A moment bootstrap for the Hubbard model on the stacked kagome lattice at n = 2/3

Spin-½ electrons move on an infinite three-dimensional lattice with sites A, B and C in each cell. Each cell's bonds, with the far end's cell offset in brackets, are of two types:
  α: A–B, A–C, B–C, B–A(1,0,0), C–A(0,1,0), B–C(1,−1,0)
  β (between layers): A–A(0,0,1), B–B(0,0,1), C–C(0,0,1)
Each site has six bonds.

  H = −Σ_bonds t T_ij + Σ_sites U d_i,

with T_ij = Σ_σ (c†_iσ c_jσ + h.c.), n_i = n_i↑ + n_i↓ and d_i = n_i↑ n_i↓. Here t = 1 and U = 12. There are n = 2/3 electrons per site, or 2 per cell, and e is the ground-state energy per site. Which families of operators raise the lower bound on e most?

Bounds on e are rounded outwards (lower ones down, upper ones up). Gaps and percentages come from the rounded bounds.

For any operators O_a, the matrix ⟨O_a† O_b⟩ is positive semidefinite. The expectation values (moments) of a ground state averaged over the symmetries of H obey this. So the least energy of all symmetric moments that do, and that have the given density, is a lower bound, which a sum of squares certifies. Sites are named by position, so B100 is site B of cell (1,0,0). The equation of motion
  [c↑(A111), H] = −[c↑(B011) + c↑(C101) + c↑(A110) + c↑(B111) + c↑(C111) + c↑(A112)] + 12 n↓(A111) c↑(A111)
suggests which O to try.

Positive density matrices on single bonds, kept throughout, give e ≥ −3.2361. At that optimum the amplitudes g = ⟨c†_i↑ c_j↑⟩ around a site have Σg² = 6 × 0.3157² ≈ 0.598, above Pauli's limit ⟨n↑⟩(1 − ⟨n↑⟩) = 0.333 × 0.667 ≈ 0.222. Operators are taken from windows: those of radius 0 and 1, counted in bonds, around the sites A000 B000 C000 A001 B001 C001 A002 B002 hold 8 and 30 sites. Taking as O every c_i and c†_i in the largest window gives −2.0271. That optimum has Σg² = 4 × 0.185² + 2 × 0.138² ≈ 0.175. The site is empty, spin up, spin down or doubly occupied with probabilities 0.3338, 0.33285, 0.33285 and 0.0005, for which Cauchy–Schwarz allows 0.33285(√0.3338 + √0.0005)² ≈ 0.120, so no state has these moments. Adding b_iσ = (2n_i,−σ − 1)c_iσ gives −1.5725.

Upper bounds come from trial states. Uncorrelated sites, filled at random so as to minimize just the on-site terms, have energy 0. A Hartree–Fock state in a doubled cell (local spins up to 0.36, hardly any net spin, densities that differ by up to 0.34 on equivalent sites) gives e ≤ −0.9415. Separate rods holding 2/3 of the bonds, in matrix-product states of bond dimension 120, give e ≤ −0.9404. A gap is the distance from a lower bound to −0.9415, relative to the energy 0.9415 gained over the uncorrelated sites.

Each round now tries every remaining family and keeps the best. One-site operators fill the window of radius 1, and the others that of radius 0, which has 12 bonds. Here a pair i, j is a bond; a triple i, j, k is any three connected sites; ñ_i = n_i − 1; S is the spin. Adjoints and all spin components are included. The 4-site ρ is the density matrix of the sites A000 B000 A001 B001. A ground state also has ⟨[H, O]⟩ = 0, which is tried for number-conserving O of low degree whose equation needs no new moments. Trials above a size limit were skipped. Each entry is the rise of the rounded lower bound, in percent of the distance 0.6310 from −1.5725 to the upper bound, and 0 stands for anything under 0.05.
family | new moments at first | round 1 | round 2 | round 3 | round 4 | round 5 | round 6
{n_i, n_i², S_i, c†_i c_j} | 211 | 0 | 0 | 0.1 | 0 | 0 | 0
{c_i c_i, c_i c_j} | 71 | 0 | 0 | 0 | 0 | 0 | 0
ñ_i c_j | 124 | 1.3 | 0.4 | 0.5 | kept | kept | kept
S_i c_j | 146 | 7.4 | kept | kept | kept | kept | kept
c†_i c_j c_j | 125 | 0.2 | 0.2 | 0.1 | 0.2 | kept | kept
S_i S_j | 27 | 0 | 0 | 0 | 0 | 0 | 0
ñ_i ñ_j | 13 | 0 | 0 | 0 | 0 | 0 | 0
S_i b_j | 146 | 4.8 | 1.4 | kept | kept | kept | kept
c†_i c_j c_k | 1283 | 0.3 | not tried | not tried | not tried | not tried | not tried
ñ_i ñ_j c_k | 727 | 0 | 0 | 0 | 0.1 | not tried | not tried
c_i c_j c_k | 230 | 0 | 0 | 0 | 0 | 0 | 0
4-site ρ | 275 | 0.4 | 0.1 | 0.1 | 0.1 | 0.1 | 0.1
⟨[H, O]⟩ = 0 | 0 | no equations | no equations | no equations | no equations | 0.6 | kept
Once c†_i c_j c_j is in, the gain from ⟨[H, O]⟩ = 0 grows from 0% to 0.6%. Most of what S_i b_j offered in round 1 is also supplied by S_i c_j.

In the ladder each row adds to those above it. The last columns are some uncertified means at one optimum. Sums and limits use their unrounded values.
added | moments | largest matrix | seconds for this solve alone | lower bound | gap | d_i | T_ij on α | T_ij on β | S_i·S_j on α | S_i·S_j on β | Σg² | its Cauchy–Schwarz limit
bonds only | 18 | 4 | <0.1 | −3.2361 | 244% | 0.046 | 1.263 | 1.263 | −0.181 | −0.181 | 0.598 | 0.198
c_i | 42 | 30 | <0.1 | −2.0271 | 115% | 0.001 | 0.741 | 0.552 | −0.249 | −0.095 | 0.175 | 0.120
b_i | 93 | 60 | 0.1 | −1.5725 | 67% | 0.010 | 0.612 | 0.468 | −0.234 | −0.327 | 0.121 | 0.152
S_i c_j | 239 | 84 | 0.3 | −1.5260 | 62% | 0.014 | 0.625 | 0.444 | −0.094 | −0.031 | 0.122 | 0.160
S_i b_j | 441 | 108 | 0.8 | −1.5173 | 61% | 0.015 | 0.625 | 0.448 | −0.085 | −0.032 | 0.123 | 0.162
ñ_i c_j | 636 | 132 | 2 | −1.5143 | 61% | 0.015 | 0.626 | 0.445 | −0.086 | −0.030 | 0.123 | 0.162
c†_i c_j c_j | 865 | 156 | 3 | −1.5133 | 61% | 0.015 | 0.626 | 0.446 | −0.086 | −0.030 | 0.123 | 0.162
⟨[H, O]⟩ = 0 | 865 | 156 | 3 | −1.5098 | 60% | 0.017 | 0.632 | 0.445 | −0.086 | −0.028 | 0.124 | 0.164
4-site ρ | 1049 | 156 | 4 | −1.5089 | 60% | 0.017 | 0.632 | 0.444 | −0.087 | −0.026 | 0.125 | 0.164
A spin with six neighbours has Σ_j S_i·S_j ≥ −2. In the row 'b_i', a site holds a spin with probability 0.647, which allows −1.294, yet the sum is −1.591. The later rows respect this to 0.01.

From the bound −1.5089 after round 6, leaving out c_i costs 0.5192; b_i costs 0.1981; S_i c_j costs 0.0290; ñ_i c_j costs 0.0069; S_i b_j costs 0.0058; c†_i c_j c_j costs 0.0048; ⟨[H, O]⟩ = 0 costs 0.0036; 4-site ρ costs 0.0009.

The gap 0.5674 of the best bound splits among the terms of H by the difference of their uncertified means:
term | coefficient per site | mean in the bound | in the best trial state | part of the gap
d_i | 12 | 0.0166 | 0.0256 | 0.108
T_ij on α bonds | −2 | 0.6324 | 0.4427 | 0.379
T_ij on β bonds | −1 | 0.4436 | 0.3638 | 0.080

Result: −1.5089 ≤ e ≤ −0.9415, a gap of 60%.